Lower bounds from smaller clusters, for a biexciton with hole masses 12 and 1 and electron masses 12 and 1 in a plane

Four point charges move in a continuous plane, with H = Σ pᵢ²/2mᵢ + Σᵢ<ⱼ qᵢqⱼ/rᵢⱼ and ħ = 1. Particles 1 to 4 have charges +1, −1, +1, −1 and masses 12, 12, 1, 1. E is the bottom of the spectrum, at zero total momentum. Labels such as 12 name groups of particles. Bound E by splitting H.

Bounds are rounded outwards (lower ones down, upper ones up). Gaps, and percentages of them, come from the printed numbers.

If H is split into pieces, E is at least the sum of their ground energies. An attraction −g/r with kinetic energy νk²/2, where the momentum k is conjugate to the separation, has the ground energy −2g²/ν. An isolated pair has ν = 1/mᵢ + 1/mⱼ:
attracting pairs | g | ν | energy alone
12 | 1 | 1/6 | −12
14, 23 | 1 | 13/12 | −24/13
34 | 1 | 2 | −1

Drop the repulsions (13, 24) and divide each particle's kinetic energy equally among its attractions. Rounded down, the pairs get ν₁₂ = 1/12; ν₁₄ = ν₂₃ = 13/24; ν₃₄ = 1, so E ≥ −2[1/(1/12) + 2 × 1/(13/24) + 1/1] ≥ −33.385. Better, particle 1 gives all to 12; 2 gives all to 12; 3 gives 0.67 to 23 and 0.33 to 34; 4 gives 0.67 to 14 and 0.33 to 34. Then ν₁₂ = 1/6; ν₁₄ = ν₂₃ = 0.67; ν₃₄ = 0.66, and E ≥ −2[1/(1/6) + 2 × 1/0.67 + 1/0.66] ≥ −21.001.

At zero total momentum p₁ can be eliminated, and any combination Σcₙpₙ with cⱼ − cᵢ = 1 (and c₁ = 0) is conjugate to the separation of i and j. A semidefinite program picks
k₁₂ = p₂ + 0.564p₃ + 0.436p₄, ν₁₂ = 0.166
k₁₄ = 0.02p₂ + 0.197p₃ + p₄, ν₁₄ = 0.78
k₂₃ = −0.02p₂ + 0.98p₃ + 0.178p₄, ν₂₃ = 0.78
k₃₄ = −0.004p₂ − 0.502p₃ + 0.498p₄, ν₃₄ = 0.991
To three decimals, Σνk² is 0.167p₂² + 1.082p₃² + 1.082p₄² + 0.167p₂·p₃ + 0.166p₂·p₄ + 0.166p₃·p₄, and twice the kinetic energy is 0.167p₂² + 1.083p₃² + 1.083p₄² + 0.167p₂·p₃ + 0.167p₂·p₄ + 0.167p₃·p₄. Unrounded, the latter minus the former is positive semidefinite. So E ≥ −2[1/0.166 + 2 × 1/0.78 + 1/0.991] ≥ −19.195.

A triple can also keep part of a repulsion. Each takes a positive part of the kinetic form, which fixes its three ν (rounded here, with their shares of the isolated values; the rest of each is spent in triples that lack that pair). Its energy is at least inf (hφ)/φ for its Hamiltonian h and any φ > 0 (Barta). Here log φ is a polynomial of 255 terms in compactified distances, and Bernstein expansions verify the infimum. With optimized shares:
124 (and likewise 123): potential −0.5/r₁₂ − 0.97/r₁₄ + 0.97/r₂₄, with ν₁₂ = 0.08333 (50%), ν₁₄ = 0.37043 (34%), ν₂₄ = 0.24561 (23%). Its pair 12 alone would have −6.000, and the triple is above −6.0376.
234 (and likewise 134): potential −0.03/r₂₃ − 0.5/r₃₄ + 0.03/r₂₄, with ν₂₃ = 0.2600 (24%), ν₃₄ = 0.9985 (50%), ν₂₄ = 0.2440 (23%). Its pair 34 alone would have −0.5008, and the triple is above −0.5053.
So E ≥ −2 × 6.0376 − 2 × 0.5053 ≥ −13.086.

From above, the separately calculated fragments 12 + 34 give E ≤ −13.000, which 200 correlated Gaussians don't improve. Relative to that energy:
pieces | E ≥ | gap | seconds
pairs, equal shares | −33.385 | 157% | –
pairs, tuned shares | −21.001 | 62% | –
pairs, mixed momenta | −19.195 | 48% | 0.03
triples | −13.086 | 0.66% | 50
Thus −13.086 ≤ E ≤ −13.000, from the row for triples. Triples close 99% of the gap that pairs leave.

The rest is uncertified. The triples' own trial energies add up to −13.003, so up to about 97% of their gap comes from bounding them, and the rest from the splitting. With the repulsions dropped, the best triples would give about −18.8. The last column is the loss, relative to |E|, of the best splitting without that triple and its copies.
triple | loss without it
124 (×2) | 22%
234 (×2) | under 0.5%